Closing an energy window from both sides: one C–C π bond and three Si–C σ bonds of the molecule C[SiH]1C=C1

The molecule C₃H₆Si (SMILES C[SiH]1C=C1, with its heavy atoms numbered from the left). Bond lengths in Å: C1–Si 1.89; Si–C3, Si–C4 1.86; C3–C4 1.34. We keep 8 electrons in 8 localized RHF/6-31G orbitals, and freeze the other 30. Filled in the mean field: 1 = σ(C1–Si), 2 = σ(Si–C3), 3 = σ(Si–C4), 4 = π(C3–C4). Empty: 5 = π*(C3–C4), 6 = σ*(Si–C3), 7 = σ*(Si–C4), 8 = σ*(C1–Si).

H = Σ h_pq E_pq + ½ Σ (pq|rs)(E_pq E_rs − δ_qr E_ps), where E_pq = a_p†a_q + b_p†b_q, and a and b annihilate up and down electrons. Our bounds are for this finite model, defined by these rounded integrals, with h_pq = h_qp, (pq|rs) = (qp|rs) = (rs|pq) and all others zero. Repulsion integrals under 15 were replaced by their mean field. All energies are in millihartree.
h11 = −2598, h22 = −2919, h33 = −2919, h44 = −2653, h55 = −2419, h66 = −2282, h77 = −2282, h88 = −2010, h12 = −49, h13 = −49, h14 = −41, h16 = −88, h17 = −88, h18 = 170, h23 = −160, h24 = −1, h26 = 118, h27 = −64, h28 = 50, h34 = −1, h36 = −64, h37 = 118, h38 = 50, h48 = 22, h56 = 2, h57 = −2, h67 = 53, h68 = 74, h78 = 74
(11|11) = 579, (11|22) = 255, (11|33) = 255, (11|44) = 201, (11|55) = 195, (11|66) = 291, (11|77) = 291, (11|88) = 477, (22|22) = 555, (22|33) = 304, (22|44) = 368, (22|55) = 388, (22|66) = 456, (22|77) = 306, (22|88) = 280, (33|33) = 555, (33|44) = 368, (33|55) = 388, (33|66) = 306, (33|77) = 456, (33|88) = 280, (44|44) = 431, (44|55) = 452, (44|66) = 328, (44|77) = 328, (44|88) = 230, (55|55) = 499, (55|66) = 343, (55|77) = 343, (55|88) = 226, (66|66) = 424, (66|77) = 314, (66|88) = 304, (77|77) = 424, (77|88) = 304, (88|88) = 435
(16|16) = 15, (17|17) = 15, (18|18) = 108, (24|24) = 22, (25|25) = 23, (26|26) = 109, (34|34) = 22, (35|35) = 23, (37|37) = 109, (45|45) = 135, (68|68) = 22, (78|78) = 22
(11|18) = 68, (11|26) = 49, (11|28) = −25, (11|37) = 49, (11|38) = −25, (11|48) = −28, (22|16) = 30, (22|18) = −44, (22|26) = −81, (22|27) = 32, (22|45) = 89, (22|58) = 15, (22|68) = −27, (33|17) = 30, (33|18) = −44, (33|36) = 32, (33|37) = −81, (33|45) = −89, (33|58) = −15, (33|78) = −27, (44|16) = 15, (44|17) = 15, (44|18) = −30, (44|23) = 19, (44|26) = −68, (44|27) = 16, (44|36) = 16, (44|37) = −68, (44|48) = 35, (44|67) = 15, (55|16) = 16, (55|17) = 16, (55|18) = −30, (55|23) = 18, (55|26) = −88, (55|27) = 16, (55|36) = 16, (55|37) = −88, (55|48) = 44, (66|16) = 17, (66|18) = −44, (66|26) = −43, (66|27) = 19, (66|37) = 20, (66|45) = 63, (77|17) = 17, (77|18) = −44, (77|26) = 20, (77|36) = 19, (77|37) = −43, (77|45) = −63, (88|18) = 46, (88|26) = 41, (88|28) = −17, (88|37) = 41, (88|38) = −17, (88|48) = −23
(16|68) = −15, (17|78) = −15, (24|25) = 21, (25|56) = −15, (26|37) = 27, (26|45) = −50, (26|48) = −22, (34|35) = −21, (35|57) = −15, (37|45) = 50, (37|48) = −22, (45|58) = 31

We want a narrow window on the energy E of the lowest singlet. Is the lower bound or the trial state more at fault? The variational 2-RDM (two-electron reduced density matrix) lower bound, or bootstrap, is a semidefinite program. Its unknowns are the one- and two-body moments (expectation values), and it minimizes ⟨H⟩ under conditions that the true state meets. The moments that it finds, the minimizer, need not be those of any state. They can be taken real, and averaged over spin rotations. We start with the sum rules ⟨N⟩ = 8, ⟨E_pq N⟩ = 8⟨E_pq⟩ and ⟨S²⟩ = 0, and with ⟨O†O⟩ ≥ 0 for every O that removes two electrons (the P condition), adds two (Q) or moves one (G). At each step we try further conditions, going on to larger ones, up to a limit, if none gains much. We shortlist them by their results, and from that list keep the cheapest that gains at least nine tenths as much as the best. We then try some larger trial states, and take the smallest that would gain more than that condition did. As if full CI were out of reach, we allow at most 1499 coefficients.

For orbital 1, say, α1 = a1†a1, β1 = b1†b1, α1′ = 1 − α1, n1 = E11, m1 = 2 − n1, S1 is its spin, and z1, s1 and d1 project on zero, single and double occupation. A configuration lists the number of electrons in each orbital. The upper bound comes from a cheap configuration-interaction (CI) trial state, here CI in the configurations 22220000, 22202000, 20220200, 22020020, 21211100, 22111010, 02220002, 21120110, 21210101 and 22110011, at −13209.148. Its main configurations, with their weights rounded down, are 22220000 94.3%, 22202000 2.5%, 20220200 0.61%, 22020020 0.61%, 02220002 0.54%, 21211100 0.48%. We start from the minimizer's likeliest configuration, and add others, now and later, in order of their gains in perturbation theory. Numbers are computed in floating point unless they are called proved. Proved bounds are rounded outwards. Unproved energies and gains can be off by 1 in their last digit, as we round them so that they add up. Working uses the printed numbers, an expectation value given without working uses the unrounded moments, and a 0 may be a small number rounded.

Step 1. P, Q and G give −13222.229, which leaves a gap of 13.081. We show a few of the moments, rounded, in units of 10⁻⁴. We mostly pick ones that differ a lot from the trial state's, or that a test below depends on.
moment | meaning | trial state | minimizer
d8 | σ*(C1–Si) doubly occupied | 55 | 88
m1n6 | holes in σ(C1–Si) times electrons in σ*(Si–C3) | 0 | 230
n5n8 | electrons in π*(C3–C4) times electrons in σ*(C1–Si) | 0 | 233
S2·S8 | spin correlation of σ(Si–C3) and σ*(C1–Si) | 0 | −9
S4·S8 | spin correlation of π(C3–C4) and σ*(C1–Si) | −12 | −16
E62² | a pair from σ(Si–C3) to σ*(Si–C3) | −1526 | −1916
E81² | a pair from σ(C1–Si) to σ*(C1–Si) | −1441 | −1842
Against the trial state, the minimizer changes the terms of H that move no electrons by +24.79. Among the others, it saves most on moving a pair from σ(C1–Si) to σ*(C1–Si) (−4.34), then a pair from σ(Si–C3) to σ*(Si–C3) (−4.25), then a pair from σ(Si–C4) to σ*(Si–C4) (−4.25).
With K = n5 + n6 + n7 + n8 electrons excited, ⟨K(K − 1)⟩/⟨K⟩ would be 1 for double excitations alone. It is 1.00 in the trial state and 2.38 in the minimizer, whose excitations come in larger bunches.

Erdahl's T1 condition is ⟨O†O + OO†⟩ ≥ 0 for any sum O of products of three annihilators. The three-body terms cancel. T2 is like T1, but for products of a creator followed by two annihilators. The negative eigenvalues of the whole T1 matrix, over spin orbitals, add up to −4281 in those units, with most weight on products of the orbitals 128 (3%), 138 (3%), 168 (3%) and 178 (3%). Those of T2 add up to −19094, led by 5†45 (2%), 5†48 (1%), 6†45 (1%) and 7†45 (1%).

To find the numbered tests, we scan thousands of simple inequalities at the minimizer, and pick a few that it breaks, favouring short ones with a large estimated gain.

(1) W = 2 S4·S8 + S3·S8 vanishes unless σ*(C1–Si) has an unpaired electron. If only orbital 4 has one too, W ≥ −3/2, and if only 3 has, W ≥ −¾. If both have, W is ¾ in the quartet and −¾ ± ½√3 in the doublets. So, rounding down, W ≥ −(13/8) s8.
⟨(13/8) s8 + 2 S4·S8 + S3·S8⟩ = (13/8)(12) + 2(−16) + (−9) = −21.5, which is impossible. The trial state gives 1.7.

(2) The spin of σ*(C1–Si) can't pair fully with σ(Si–C3), σ(Si–C4) and π(C3–C4) at once. They have spin j ≤ 3/2, and its product with a spin ½ is at least −(j + 1)/2. So S8·(S2 + S3 + S4) ≥ −(5/4) s8.
⟨(5/4) s8 + S2·S8 + S3·S8 + S4·S8⟩ = (5/4)(12) + (−9) + (−9) + (−16) = −19, which is impossible. The trial state gives 7.3. Mixing in 19/26.3 ≈ 72% of the trial state would repair it, so alone it can close at most that much of the gap.

Braces limit O to some orbitals. Three sets in braces give the orbitals for each of O's three factors. Doublet or quartet limits O to that spin. We can ask that a few orbitals have a positive reduced density matrix, with only the electron numbers and spins that the other orbitals can complete. Its higher moments are new unknowns, shared with any other condition on those orbitals.
A condition's cost is its number of Lagrange multipliers: one for an equation or inequality, and r(r + 1)/2 for each spin block with r rows, which makes 6304 for P, Q and G. Its least eigenvalue is that of its matrix at the current minimizer, in the moments' units, with a row for each distinct product of operators. Its gain is the rise in the bound when we add it and solve again. A density matrix has a row for each allowed state. Higher moments are chosen to make the least eigenvalue as large as possible, even where kept conditions share them.
To search for good orbitals for a type of condition, we estimate the gains of many choices, solve with up to three of the most promising, and list the best. Other candidates may just take the orbitals of a numbered test. In all we solve with 11 conditions, and list 7.
condition | cost | least eigenvalue | gain
(2) alone | 1 | – | 0.058
(1) alone | 1 | – | 0.039
quartet T2 on {4,5,6} | 45 | −30 | 0.222
density matrix of {3,4,8} | 105 | −1.1 | 0.100
density matrix of {4,5,7} | 105 | −2.7 | 0.278
T1 on {2,3,4,5} | 220 | −26 | 0.473
T1 on {4,5}{3,4,5,7}{4,5,6,8} | 673 | −47 | 0.967
We keep T1 on {4,5}{3,4,5,7}{4,5,6,8}, and the gap falls to 12.114.

We can also lower the upper bound. The trial state has 15 coefficients, one for each spin-adapted configuration, and we try some with more.
trial state | coefficients | fall in energy
CISD (up to two electrons moved from 22220000) | 153 | 2.236
multireference CISD (up to two electrons moved from 22220000, 22202000 or 20220200) | 366 | 4.641
CI with at most two singly occupied orbitals | 630 | −9.420
CISDTQ (up to four electrons moved from 22220000) | 1195 | 5.257
We move to CISD (up to two electrons moved from 22220000), at −13211.384, and the gap falls to 9.878.

Step 2.
moment | meaning | trial state | minimizer
d8 | σ*(C1–Si) doubly occupied | 56 | 83
m1m2 | holes in σ(C1–Si) times holes in σ(Si–C3) | 0 | 236
m1n6 | holes in σ(C1–Si) times electrons in σ*(Si–C3) | 3 | 226
m4n8 | holes in π(C3–C4) times electrons in σ*(C1–Si) | 17 | 200
E81² | a pair from σ(C1–Si) to σ*(C1–Si) | −1442 | −1790
⟨K(K − 1)⟩/⟨K⟩ is 2.15, against 1.00 in the trial state.

The negative eigenvalues of T1 add up to −3234, led by 168 (5%), 245 (4%), 128 (4%) and 148 (4%). Those of T2 add up to −14753, led by 4†26 (2%), 6†45 (2%), 5†45 (2%) and 6†28 (2%).

(3) The spin of π(C3–C4) can couple to σ*(C1–Si) only while that holds one electron, and S4·S8 is −¾ in a singlet and ¼ in a triplet. So S4·S8 ≥ −¾ s8.
⟨¾ s8 + S4·S8⟩ = ¾(11) + (−15) = −6.75, which is impossible. The trial state gives 1.2.

(4) An odd number of electrons in σ(C1–Si), π(C3–C4) and σ*(C1–Si) leaves a net spin. With Y = m1 + m4 − n8 − 1 and T = S1 + S4 + S8, Y + 2Tz is odd, so its square is at least 1, and averaging over rotations gives 3Y² + 4T² ≥ 3.
⟨Y²⟩ = ⟨1 − m1 − m4 + 3 n8 + 2 z1 + 2 z4 + 2 d8 + 2 m1m4 − 2 m1n8 − 2 m4n8⟩ = 10000 − 185 − 731 + 3(178) + 2(88) + 2(302) + 2(83) + 2(144) − 2(340) − 2(200) = 9772
⟨T²⟩ = ⟨¾ s1 + ¾ s4 + ¾ s8 + 2 S1·S4 + 2 S1·S8 + 2 S4·S8⟩ = ¾(9) + ¾(127) + ¾(11) + 2(−4) + 2(1) + 2(−15) ≈ 74
⟨3Y² + 4T² − 3⟩ = 3(9772) + 4(74) − 30000 = −388, which is impossible. The trial state gives 16.2.

T2′ extends T2 by letting each of its two squares add its own single annihilators, on any of the same orbitals, to O.
We solve with 13 conditions, and list 9.
condition | cost | least eigenvalue | gain
(4) alone | 1 | – | 0.057
density matrix of {4,8} | 15 | −2.8 | 0.098
(4) for every choice of orbitals | 56 | – | 0.057
(3) for every choice of orbitals | 56 | – | 0.032
T1 on {2,3,4,5} | 220 | −31 | 0.374
T2′ on {4,5,8}†{8}{2,6} | 274 | −24 | 0.379
T1 on {2,4}{4,5}{2,5,6,8} | 281 | −46 | 0.452
quartet T2 on {2,4,5,6} | 300 | −37 | 0.422
T1 on {2,4,5,6,8} | 875 | −52 | 0.882
We keep T1 on {2,4,5,6,8}, and the gap falls to 8.996.

trial state | coefficients | fall in energy
the same CI with 20202200, 22002020, 02202002, 20020220, 00220202, 02020022, 01211102 and 02111012 added | 163 | 2.310
multireference CISD (up to two electrons moved from 22220000 or 22202000) | 261 | 1.949
multireference CISD (up to two electrons moved from 22220000, 22202000 or 20220200) | 366 | 2.405
CISDTQ (up to four electrons moved from 22220000) | 1195 | 3.021
We move to the same CI with 20202200, 22002020, 02202002, 20020220, 00220202, 02020022, 01211102 and 02111012 added, at −13213.694, and the gap falls to 6.686.

Step 3.
moment | meaning | trial state | minimizer
d8 | σ*(C1–Si) doubly occupied | 63 | 79
m1m3 | holes in σ(C1–Si) times holes in σ(Si–C4) | 3 | 178
m1n7 | holes in σ(C1–Si) times electrons in σ*(Si–C4) | 5 | 175
m4n8 | holes in π(C3–C4) times electrons in σ*(C1–Si) | 25 | 164
E62E54 | electrons from σ(Si–C3) to σ*(Si–C3) and from π(C3–C4) to π*(C3–C4) | 1415 | 1599
Against the trial state, the minimizer changes the terms of H that move no electrons by +13.35. Among the others, it saves most on moving two electrons from σ(Si–C3) and π(C3–C4) to π*(C3–C4) and σ*(Si–C3) (−1.84), then a pair from σ(C1–Si) to σ*(C1–Si) (−1.82), then two electrons from σ(Si–C4) and π(C3–C4) to π*(C3–C4) and σ*(Si–C4) (−1.73).
⟨K(K − 1)⟩/⟨K⟩ is 1.91, against 1.07 in the trial state.

The negative eigenvalues of T1 add up to −2510, led by 138 (5%), 148 (5%), 357 (5%) and 168 (4%). Those of T2 add up to −10951, led by 4†37 (2%), 7†18 (1%), 3†45 (1%) and 5†45 (1%).

(5) An odd number of electrons in σ(C1–Si), π(C3–C4) and σ*(C1–Si) leaves a net spin. With Y = m1 + m4 − n8 − 1 and T = S1 − S4 − S8, Y + 2Tz is odd, so 3Y² + 4T² ≥ 3.
⟨Y²⟩ = ⟨1 − m1 − m4 + 3 n8 + 2 z1 + 2 z4 + 2 d8 + 2 m1m4 − 2 m1n8 − 2 m4n8⟩ = 10000 − 177 − 726 + 3(166) + 2(84) + 2(296) + 2(79) + 2(111) − 2(322) − 2(164) = 9763
⟨T²⟩ = ⟨¾ s1 + ¾ s4 + ¾ s8 − 2 S1·S4 − 2 S1·S8 + 2 S4·S8⟩ = ¾(9) + ¾(134) + ¾(9) − 2(−4) − 2(0) + 2(−18) = 86
⟨3Y² + 4T² − 3⟩ = 3(9763) + 4(86) − 30000 = −367, which is impossible. The trial state gives 33.

(6) W = 3 S4·S8 − S6·S8 vanishes unless σ*(C1–Si) has an unpaired electron. If only orbital 4 has one too, W ≥ −9/4, and if only 6 has, W ≥ −¼. If both have, W is ½ in the quartet and −½ ± ½√13 in the doublets. So, rounding down, W ≥ −(19/8) s8.
⟨(19/8) s8 + 3 S4·S8 − S6·S8⟩ = (19/8)(9) + 3(−18) − 4 ≈ −37, which is impossible. The trial state gives 6.

We solve with 10 conditions, and list 7.
condition | cost | least eigenvalue | gain
(5) alone | 1 | – | 0.067
density matrix of {1,4,8} | 105 | −1.6 | 0.661
density matrix of {4,6,8} | 105 | −0.79 | 0.187
T1 on {2,4}{4,5}{2,5,6,8} | 281 | 0.08 | 0.000
T2′ on {8}†{4,8}{2,3,4,6} | 353 | −7.7 | 0.125
density matrices of {1,4,8}, {2,4,8}, {4,6,8} and {4,7,8} | 420 | −1.6 | 0.690
T1 on {2,3,7}{4,5,7}{3,5,6,7} | 1299 | −38 | 0.522
The last addition has cut the gain of T1 on {2,4}{4,5}{2,5,6,8} from 0.452 to 0.000. We keep the density matrix of {1,4,8}, and the gap falls to 6.025.

trial state | coefficients | fall in energy
the same CI with 21202100, 22102010 and 21110111 added | 170 | 0.126
multireference CISD (up to two electrons moved from 22220000, 22202000 or 20220200) | 366 | 0.095
CISDT (up to three electrons moved from 22220000) | 569 | −1.886
CISDTQ (up to four electrons moved from 22220000) | 1195 | 0.711
We move to CISDTQ (up to four electrons moved from 22220000), at −13214.405, and the gap falls to 5.314.

Step 4. The unit is now 10⁻⁵.
moment | meaning | trial state | minimizer
m1m3 | holes in σ(C1–Si) times holes in σ(Si–C4) | 39 | 2143
m1n7 | holes in σ(C1–Si) times electrons in σ*(Si–C4) | 65 | 2084
m2n7 | holes in σ(Si–C3) times electrons in σ*(Si–C4) | 351 | 1310
m3n7 | holes in σ(Si–C4) times electrons in σ*(Si–C4) | 4171 | 5319
E73² | a pair from σ(Si–C4) to σ*(Si–C4) | −17681 | −19181
⟨K(K − 1)⟩/⟨K⟩ is 1.88, against 1.08 in the trial state.

The negative eigenvalues of T1 add up to −25798, led by 138 (4%), 357 (4%), 178 (4%) and 168 (4%). Those of T2 add up to −112607, led by 4†37 (2%), 7†38 (2%), 5†37 (2%) and 3†17 (2%).

(7) X = m2 + m3 − n6 − n7, or 4 less the electrons in σ(Si–C3), σ(Si–C4), σ*(Si–C3) and σ*(Si–C4), takes integer values, so X² ≥ X.
⟨X⟩ = ⟨m2 + m3 − n6 − n7⟩ = 3347 + 3462 − 3124 − 3231 = 454
⟨X²⟩ = ⟨m2 + m3 + n6 + n7 + 2 z2 + 2 z3 + 2 d6 + 2 d7 + 2 m2m3 − 2 m2n6 − 2 m2n7 − 2 m3n6 − 2 m3n7 + 2 n6n7⟩ = 3347 + 3462 + 3124 + 3231 + 2(1052) + 2(1174) + 2(984) + 2(1069) + 2(1260) − 2(4986) − 2(1310) − 2(1212) − 2(5319) + 2(867) = 322
⟨½X(X − 1)⟩ = ½(322) − ½(454) = −66, which is impossible. The trial state gives 114. So alone it can close at most 66/180 ≈ 37% of the gap.

We solve with 10 conditions, and list 6.
condition | cost | least eigenvalue | gain
(7) alone | 1 | – | 0.010
density matrix of {1,2,8} | 105 | −28 | 0.311
density matrices of {1,4,8}, {2,4,8}, {4,6,8} and {4,7,8} | 420 | −5.8 | 0.029
T1 on {2,3,5,6,7} | 875 | −278 | 0.417
T2′ on {4,5}†{2,3,5}{2,3,4,5,7} | 1549 | −232 | 0.269
T1 on {3,6,7}{2,3,5,7}{1,2,3,5,7} | 1675 | −365 | 0.555
We keep T1 on {3,6,7}{2,3,5,7}{1,2,3,5,7}, and the gap falls to 4.759.

trial state | coefficients | fall in energy
the same CI with 20002220, 00202202 and 02002022 added | 1198 | 0.029
the same CI with 20002220, 00202202, 02002022, 20010221, 00020222, 01202102, 02102012, 10202201 and 12002021 added | 1204 | 0.036
The condition gained more, so the trial state stays.

Step 5. The unit is now 10⁻⁴.
moment | meaning | trial state | minimizer
m1m2 | holes in σ(C1–Si) times holes in σ(Si–C3) | 4 | 172
m1m3 | holes in σ(C1–Si) times holes in σ(Si–C4) | 4 | 185
m1n6 | holes in σ(C1–Si) times electrons in σ*(Si–C3) | 7 | 159
m1n8 | holes in σ(C1–Si) times electrons in σ*(C1–Si) | 257 | 319
E62E54 | electrons from σ(Si–C3) to σ*(Si–C3) and from π(C3–C4) to π*(C3–C4) | 1428 | 1573
Against the trial state, the minimizer changes the terms of H that move no electrons by +10.41. Among the others, it saves most on moving two electrons from σ(Si–C3) and π(C3–C4) to π*(C3–C4) and σ*(Si–C3) (−1.46), then two electrons from σ(Si–C4) and π(C3–C4) to π*(C3–C4) and σ*(Si–C4) (−1.39), then a pair from σ(C1–Si) to σ*(C1–Si) (−1.27).
⟨K(K − 1)⟩/⟨K⟩ is 1.85, against 1.08 in the trial state.

The negative eigenvalues of T1 add up to −1889, led by 178 (5%), 168 (5%), 138 (5%) and 128 (5%). Those of T2 add up to −8239, led by 2†18 (2%), 3†18 (2%), 4†37 (2%) and 3†45 (2%).

(8) This tests the spins and occupations of σ(C1–Si), σ*(Si–C3) and σ*(C1–Si) with the T1 operators u = a1a6b8 and v = a1b6a8, writing (u,v) for ⟨u†v + vu†⟩.
(u,u) = ⟨α1α6β8 + α1′α6′β8′⟩ = ⟨½ m1 − ¼ m1n6 − ¼ m1n8 + ¼ n6n8 + ⅓ S1·S6 − ⅓ S1·S8 − ⅓ S6·S8⟩ = ½(172) − ¼(159) − ¼(319) + ¼(132) + ⅓(−2) − ⅓(0) − ⅓(6) ≈ −3.2, which is already impossible
(v,v) = ⟨α1β6α8 + α1′β6′α8′⟩ = ⟨½ m1 − ¼ m1n6 − ¼ m1n8 + ¼ n6n8 − ⅓ S1·S6 + ⅓ S1·S8 − ⅓ S6·S8⟩ = ½(172) − ¼(159) − ¼(319) + ¼(132) − ⅓(−2) + ⅓(0) − ⅓(6) ≈ −1.8, which is already impossible
(u,v) = ⟨−a6†b8†b6a8⟩ = ⟨⅔ S6·S8⟩ = ⅔(6) = 4
For O = u − v, (O,O) = −3.2 + (−1.8) − 2(4) = −13, which is impossible. The trial state gives 9.

We solve with 10 conditions, and list 7.
condition | cost | least eigenvalue | gain
T1 on {1,6,8} | 37 | −8.1 | 0.020
(8) for every choice of orbitals | 168 | – | 0.007
quartet T2 on {1,2,6,8} | 300 | −14 | 0.124
T1 on {2,3,5,6,7} | 875 | −2.7 | 0.008
density matrix of {1,3,7,8} | 945 | −1.1 | 0.383
T2′ on {1,2,3,8}†{1,8}{1,2,3,8} | 1806 | −63 | 0.384
density matrices of {1,2,6,8} and {1,3,7,8} | 1890 | −1.1 | 0.831
We keep the density matrices of {1,2,6,8} and {1,3,7,8}, and the gap falls to 3.928.

trial state | coefficients | fall in energy
the same CI with 20002220, 00202202 and 02002022 added | 1198 | 0.029
the same CI with 20002220, 00202202, 02002022, 20010221, 00020222, 01202102, 02102012, 10202201 and 12002021 added | 1204 | 0.036
The condition gained more, so the trial state stays.

Step 6.
moment | meaning | trial state | minimizer
m3n5 | holes in σ(Si–C4) times electrons in π*(C3–C4) | 84 | 206
m4n5 | holes in π(C3–C4) times electrons in π*(C3–C4) | 1239 | 1349
n5n7 | electrons in π*(C3–C4) times electrons in σ*(Si–C4) | 71 | 186
E41 | an electron from σ(C1–Si) to π(C3–C4) | 32 | 78
E62E54 | electrons from σ(Si–C3) to σ*(Si–C3) and from π(C3–C4) to π*(C3–C4) | 1428 | 1572
⟨K(K − 1)⟩/⟨K⟩ is 1.49, against 1.08 in the trial state.

The negative eigenvalues of T1 add up to −1218, led by 246 (5%), 128 (5%), 347 (5%) and 178 (5%). Those of T2 add up to −4719, led by 3†45 (2%), 4†37 (2%), 5†45 (2%) and 5†37 (2%).

(9) This tests the amplitude for moving an electron from σ(C1–Si) to π(C3–C4) with the T1 operators u = a1a5a8 and v = a4a5a8.
(u,u) = ⟨α1α5α8 + α1′α5′α8′⟩ = ⟨½ m1 − ¼ m1n5 − ¼ m1n8 + ¼ n5n8 + ⅓ S1·S5 + ⅓ S1·S8 + ⅓ S5·S8⟩ = ½(162) − ¼(64) − ¼(294) + ¼(57) + ⅓(0) + ⅓(0) + ⅓(2) ≈ 6.4
(v,v) = ⟨α4α5α8 + α4′α5′α8′⟩ = ⟨½ m4 − ¼ m4n5 − ¼ m4n8 + ¼ n5n8 + ⅓ S4·S5 + ⅓ S4·S8 + ⅓ S5·S8⟩ = ½(742) − ¼(1349) − ¼(62) + ¼(57) + ⅓(−80) + ⅓(−14) + ⅓(2) ≈ 1.8
(u,v) = ⟨−a4†a1 + a4†a1α5 + a4†a1α8⟩ = ⟨−½ E41 + ⅙ E41n5 + ⅙ E41n8 − ⅙ E51E45 − ⅙ E81E48⟩ = −½(78) + ⅙(92) + ⅙(18) − ⅙(−39) − ⅙(−9) ≈ −12.7
For O = u + v, (O,O) = 6.4 + 1.8 + 2(−12.7) = −17.2, which is impossible. The trial state gives 1.6.

We solve with 11 conditions, and list 7.
condition | cost | least eigenvalue | gain
(9) alone | 1 | – | 0.025
density matrix of {1,4,5} | 105 | −0.44 | 0.044
T1 on {1,4,5,8} | 220 | −9.1 | 0.031
quartet T2 on {3,4,5,7,8} | 1275 | −16 | 0.242
T2′ on {1,2,3,8}†{1,8}{1,2,3,8} | 1806 | −1.8 | 0.002
T1 on {2,3,4,5,6,7} | 2695 | −27 | 0.460
T2′ on {2,3,4,5,7}†{3,5}{3,4,5,7} | 2810 | −21 | 0.110
We keep T1 on {2,3,4,5,6,7}, and the gap falls to 3.468.

trial state | coefficients | fall in energy
the same CI with 20002220, 00202202 and 02002022 added | 1198 | 0.029
the same CI with 20002220, 00202202, 02002022, 20010221, 00020222, 01202102, 02102012, 10202201 and 12002021 added | 1204 | 0.036
The condition gained more, so the trial state stays.

We stop here, at our limit of six steps.

These six additions cost 7913. Leaving out each addition in turn would lose 0.093, 0.072, 0.763, 0.068, 0.884 and 0.460. For comparison, with the last trial state, P, Q and G would leave 2.942 with all of T1 at a cost of 15792, or 0.474 with all of T2′ at a cost of 164856.

For the conditions that we kept, the Lagrange multipliers write H as a constant plus terms with nonnegative expectation values (a sum-of-squares certificate, too long to print). Rounding them and the trial state, checking in exact arithmetic and rounding the result outwards proves −13217.874 ≤ E ≤ −13214.405.
Evaluating the certificate in the trial state shows where the remaining gap is, rounded so as to add up: 0.122 in P, 0.200 in Q, 1.902 in G, 0.124 in T1 on {4,5}{3,4,5,7}{4,5,6,8}, 0.101 in T1 on {2,4,5,6,8}, 0.206 in the density matrix of {1,4,8}, 0.066 in T1 on {3,6,7}{2,3,5,7}{1,2,3,5,7}, 0.326 in the density matrices of {1,2,6,8} and {1,3,7,8} and 0.421 in T1 on {2,3,4,5,6,7}. Full CI, which is affordable here, gives −13214.449, so 0.044 of the gap is the trial state's own error.